Density-matrix bounds for formyl cyanide (NCCHO) as the C1–O bond stretches, (8e, 8o)

The model geometry is planar Cs, with these bond lengths in Å: C1–O 1.19; C1–C2 1.45; C2–N 1.14; C1–H 1.12. Angles: C1–C2–N 180°, O–C1–C2 127°, H–C1–C2 110°. From there C1–O is set to r = 1.19, 1.4, 1.7, 2, 2.4 and 3 Å, the pieces moving rigidly. At each point H is the Coulomb Hamiltonian of 8 electrons in the 8 natural orbitals of a ¹A′ CASSCF/cc-pVDZ solution, with 10 inner orbitals (10 a′) kept full. This finite model is defined by its integrals in double precision, and its lower bounds say nothing about the continuum.

Orbitals at 1.19 Å (Cs labels; main atomic weights):
1 (a′): σ(C1–O); O 2p 62%, C1 2p 25%
2 (a″): π(C–O, C–C, C–N); C2 2p 34%, N 2p 27%, C1 2p 21%
3 (a′): in-plane π(C2–N); N 2p 53%, C2 2p 46%
4 (a″): π(C1–O, C2–N); O 2p 44%, N 2p 24%, C1 2p 18%
5 (a″): π*(C1–O, C2–N); C1 2p 30%, N 2p 27%, O 2p 25%
6 (a′): in-plane π*(C2–N); C2 2p 50%, N 2p 46%
7 (a″): π*(C–O, C–C, C–N); C2 2p 35%, C1 2p 29%, N 2p 22%
8 (a′): σ*(C1–O); C1 2p 27%, C1 2s 25%, O 2p 22%, non-valence 10%

E(r) is H's lowest singlet eigenvalue, in millihartree (mEh) from −205.603 hartree. The correlation energy will mean its depth below the restricted Hartree–Fock solution of H that is reached from Φ, the closed-shell determinant of these orbitals with most weight in that state. How do the lower bounds hold up along this path, and do MP2 or coupled cluster fall below them?

Energy bounds are rounded outwards (lower ones down, upper ones up), and MP2, CCSD and CCSD(T) energies towards E. The bounds' gaps, and the percentages that follow, come from the printed numbers.

⟨H⟩ is linear in the one- and two-electron density matrices (the moments), so its minimum under conditions that every state obeys is a lower bound, here certified in interval arithmetic. The minimizing moments are called the optimum. With annihilators a, occupations n = a†a and their total N, ⟨B†B⟩ ≥ 0 for any linear combination B of monomials aa (D), a†a† (Q) or a†a (G). For aaa (T1) or a†aa (T2), the three-electron terms cancel in ⟨B†B + BB†⟩ ≥ 0. The moments are spin-invariant, and obey the sum rules ⟨X(N − 8)⟩ = ⟨XS_z⟩ = 0 for X = 1 or a†a.

Full CI gives the trial state Ψ (¹A′), which is numerically exact, so the gaps below are the lower bounds' own slack.
r | natural occupations | weight of Φ | correlation energy | E ≤
1.19 Å | 1.98 1.94 1.94 1.93 0.08 0.06 0.05 0.02 | 0.90 | 157 | −156.873
1.4 Å | 1.96 1.94 1.94 1.87 0.14 0.06 0.05 0.04 | 0.86 | 189 | −123.978
1.7 Å | 1.94 1.94 1.89 1.71 0.30 0.11 0.06 0.06 | 0.76 | 238 | −31.51
2 Å | 1.94 1.94 1.74 1.44 0.56 0.26 0.06 0.06 | 0.59 | 246 | 33.06
2.4 Å | 1.94 1.94 1.43 1.15 0.85 0.57 0.06 0.06 | 0.36 | 239 | 66.55
3 Å | 1.94 1.94 1.16 1.03 0.97 0.84 0.06 0.06 | 0.23 | 243 | 75.880

Lower bounds, with each gap as a share of the correlation energy:
r | DQ | DQG | DQG+T1 | DQG+T1+T2
1.19 Å | −1900 (1110%) | −164.63 (4.9%) | −160.64 (2.4%) | −157.825 (0.61%)
1.4 Å | −2264 (1132%) | −136.10 (6.4%) | −129.84 (3.1%) | −125.364 (0.73%)
1.7 Å | −2408 (999%) | −51.9 (8.6%) | −41.35 (4.1%) | −34.12 (1.1%)
2 Å | −2411 (994%) | 10.8 (9.0%) | 21.86 (4.6%) | 29.89 (1.3%)
2.4 Å | −2379 (1023%) | 46.83 (8.3%) | 57.62 (3.7%) | 64.33 (0.93%)
3 Å | −2343 (995%) | 60.76 (6.2%) | 69.04 (2.8%) | 74.371 (0.62%)
mean seconds | 0.2 | 0.4 | 0.9 | 8.1

Next is the DQG optimum, uncertified. An eigenvalue is the least value of a condition's mean square over B with coefficients of norm 1 (– if above −10⁻⁵).
r | DQG gap | largest difference from Ψ's occupations | T1 eigenvalue | T2 eigenvalue | gap closed by T1
1.19 Å | 7.757 | 0.013 | −0.0074 | −0.012 | 51%
1.4 Å | 12.122 | 0.024 | −0.011 | −0.016 | 52%
1.7 Å | 20.39 | 0.022 | −0.025 | −0.034 | 52%
2 Å | 22.26 | 0.049 | −0.035 | −0.045 | 50%
2.4 Å | 19.72 | 0.058 | −0.048 | −0.085 | 55%
3 Å | 15.12 | 0.052 | −0.055 | −0.096 | 55%

At 1.19 Å, Ψ has the leading weights |22220000⟩ 0.899, |21211010⟩ 0.018, |22020200⟩ 0.016 (digits are occupations of that point's natural orbitals, in order). The DQG optimum violates T1, for example on orbitals 2 [π(C–O, C–C, C–N)], 5 [π*(C1–O, C2–N)] and 7 [π*(C–O, C–C, C–N)]. For B = a₇↑a₅↑a₂↑ (braces are anticommutators), {B†, B} = n₂↑n₅↑n₇↑ + (1−n₂↑)(1−n₅↑)(1−n₇↑) = 1 − n₂↑ − n₅↑ − n₇↑ + n₂↑n₅↑ + n₂↑n₇↑ + n₅↑n₇↑ has the mean 0.001 in Ψ, but −0.003 in that optimum. Alone, this inequality gives E ≥ −164.57, closing 0.8% of the gap.

That optimum also violates T2, for example on orbitals 1 [σ(C1–O)], 7 [π*(C–O, C–C, C–N)] and 8 [σ*(C1–O)]. Take B₁ = a†₇↓a₈↑a₁↓ and B₂ = a†₇↑a₈↑a₁↑.
rounded mean of | Ψ | DQG
{B₁†, B₁} = n₁↓(1−n₇↓)n₈↑ + (1−n₁↓)n₇↓(1−n₈↑) = n₇↓ − n₁↓n₇↓ + n₁↓n₈↑ − n₇↓n₈↑ | 0.0045 | 0.0025
{B₂†, B₂} = n₁↑(1−n₇↑)n₈↑ + (1−n₁↑)n₇↑(1−n₈↑) | 0.0010 | −0.0003
{B₁†, B₂} = −[n₈↑ + (1−n₈↑)]a†₁↓a†₇↑a₇↓a₁↑ = −a†₁↓a†₇↑a₇↓a₁↑ | −0.0006 | −0.0026
The last column's −0.0003 for B₂ is already impossible, and the cross term makes it worse. For B = B₁ + B₂, ⟨B†B + BB†⟩ = 0.0025 − 0.0003 − 2×0.0026 = −0.0030, against 0.0043 in Ψ. Alone, this 2×2 block gives E ≥ −164.60, closing 0.4% of the gap.

At 2 Å, where the DQG gap is largest in mEh, Ψ has the leading weights |22220000⟩ 0.592, |22202000⟩ 0.188, |22111100⟩ 0.066. The DQG optimum violates T1, for example on orbitals 3 [σ(C1–O)], 4 [π(C1–O)], 5 [π*(C1–O)] and 6 [σ*(C1–O)]. Take B₁ = a₆↓a₆↑a₃↑ and B₂ = a₆↑a₅↑a₄↓.
rounded mean of | Ψ | DQG
{B₁†, B₁} = n₃↑n₆↑n₆↓ + (1−n₃↑)(1−n₆↑)(1−n₆↓) = 1 − n₃↑ − n₆↑ − n₆↓ + n₃↑n₆↑ + n₃↑n₆↓ + n₆↑n₆↓ | 0.003 | 0.002
{B₂†, B₂} = n₄↓n₅↑n₆↑ + (1−n₄↓)(1−n₅↑)(1−n₆↑) | 0.004 | −0.004
{B₁†, B₂} = −[n₆↑ + (1−n₆↑)]a†₃↑a†₆↓a₅↑a₄↓ = −a†₃↑a†₆↓a₅↑a₄↓ | −0.001 | 0.012
The last column's −0.004 for B₂ is already impossible, and the cross term makes it worse. For B = B₁ − B₂, ⟨B†B + BB†⟩ = 0.002 − 0.004 − 2×0.012 = −0.026, against 0.009 in Ψ. Alone, this 2×2 block gives E ≥ 11.2, closing 1.8% of the gap.

That optimum also violates T2, for example on orbitals 3 [σ(C1–O)], 4 [π(C1–O)], 5 [π*(C1–O)] and 6 [σ*(C1–O)]. Take B₁ = a†₄↓a₅↑a₃↑ and B₂ = a†₃↓a₆↑a₃↑.
rounded mean of | Ψ | DQG
{B₁†, B₁} = n₃↑(1−n₄↓)n₅↑ + (1−n₃↑)n₄↓(1−n₅↑) = n₄↓ − n₃↑n₄↓ + n₃↑n₅↑ − n₄↓n₅↑ | 0.255 | 0.250
{B₂†, B₂} = n₃↑(1−n₃↓)n₆↑ + (1−n₃↑)n₃↓(1−n₆↑) | 0.041 | 0.012
{B₁†, B₂} = −[n₃↑ + (1−n₃↑)]a†₃↓a†₅↑a₆↑a₄↓ = −a†₃↓a†₅↑a₆↑a₄↓ | −0.094 | −0.077
In the last column the cross term's size exceeds the Cauchy–Schwarz limit √(0.250×0.012) = 0.055. For B = B₁ + 3B₂, ⟨B†B + BB†⟩ = 0.250 + 9×0.012 − 6×0.077 = −0.104, against 0.060 in Ψ. Alone, this 2×2 block gives E ≥ 11.2, closing 1.8% of the gap.

At 3 Å, Ψ has the leading weights |22220000⟩ 0.225, |22111100⟩ 0.221, |22202000⟩ 0.203. The DQG optimum violates T2, for example on orbitals 3 [σ(C1–O)], 4 [π(C1–O)], 5 [π*(C1–O)] and 6 [σ*(C1–O)]. Take B₁ = a†₄↓a₅↑a₃↑ and B₂ = a†₃↓a₆↑a₃↑.
rounded mean of | Ψ | DQG
{B₁†, B₁} = n₃↑(1−n₄↓)n₅↑ + (1−n₃↑)n₄↓(1−n₅↑) = n₄↓ − n₃↑n₄↓ + n₃↑n₅↑ − n₄↓n₅↑ | 0.374 | 0.477
{B₂†, B₂} = n₃↑(1−n₃↓)n₆↑ + (1−n₃↑)n₃↓(1−n₆↑) | 0.160 | 0.029
{B₁†, B₂} = −[n₃↑ + (1−n₃↑)]a†₃↓a†₅↑a₆↑a₄↓ = −a†₃↓a†₅↑a₆↑a₄↓ | −0.239 | −0.184
In the last column the cross term's size exceeds the Cauchy–Schwarz limit √(0.477×0.029) = 0.118. For B = B₁ + 2B₂, ⟨B†B + BB†⟩ = 0.477 + 4×0.029 − 4×0.184 = −0.143, against 0.058 in Ψ. Alone, this 2×2 block, the better of two tried, gives E ≥ 60.95, closing 1.3% of the gap.

MP2, CCSD (iterated from the CISD amplitudes) and CCSD(T) are floating-point values for the same H, on the restricted Hartree–Fock solution that Φ relaxes to. A value below a lower bound is marked with the first rung that shows it. A – means that the method was not run, the reference being too poor, or did not converge. A ? means that the printed bounds do not decide. Unmarked values lie above E.
r | HOMO–LUMO gap (hartree) | MP2 | CCSD | CCSD(T)
1.19 Å | 0.67 | −130.6 | −155.36 | −155.70
1.4 Å | 0.55 | −93.9 | −121.1 | −122.08
1.7 Å | 0.42 | 31.7 | −20.7 | −32.70 ?
2 Å | 0.43 | 189.3 | 55.2 | −11.1 < DQG
2.4 Å | 0.43 | 231.7 | – | –
3 Å | 0.43 | 247.5 | – | –
CCSD(T) is below this H's exact energy at 2 Å, by at least 29.89 − (−11.1) = 40.99 mEh (17% of the correlation energy).

One point's lower bound and another's upper bound enclose E(3 Å) − E(1.19 Å), which the trial energies put at 232.753.
conditions | at least | at most | width over that
DQG | 60.76 − (−156.873) = 217.633 | 75.880 − (−164.63) = 240.51 | 9.8%
DQG+T1 | 69.04 − (−156.873) = 225.913 | 75.880 − (−160.64) = 236.52 | 4.6%
DQG+T1+T2 | 74.371 − (−156.873) = 231.244 | 75.880 − (−157.825) = 233.705 | 1.1%
DQG proves that 1.19 Å is the lowest of these points in this orbital space, whereas DQ cannot rule out 1.4 Å, 1.7 Å, 2 Å, 2.4 Å or 3 Å.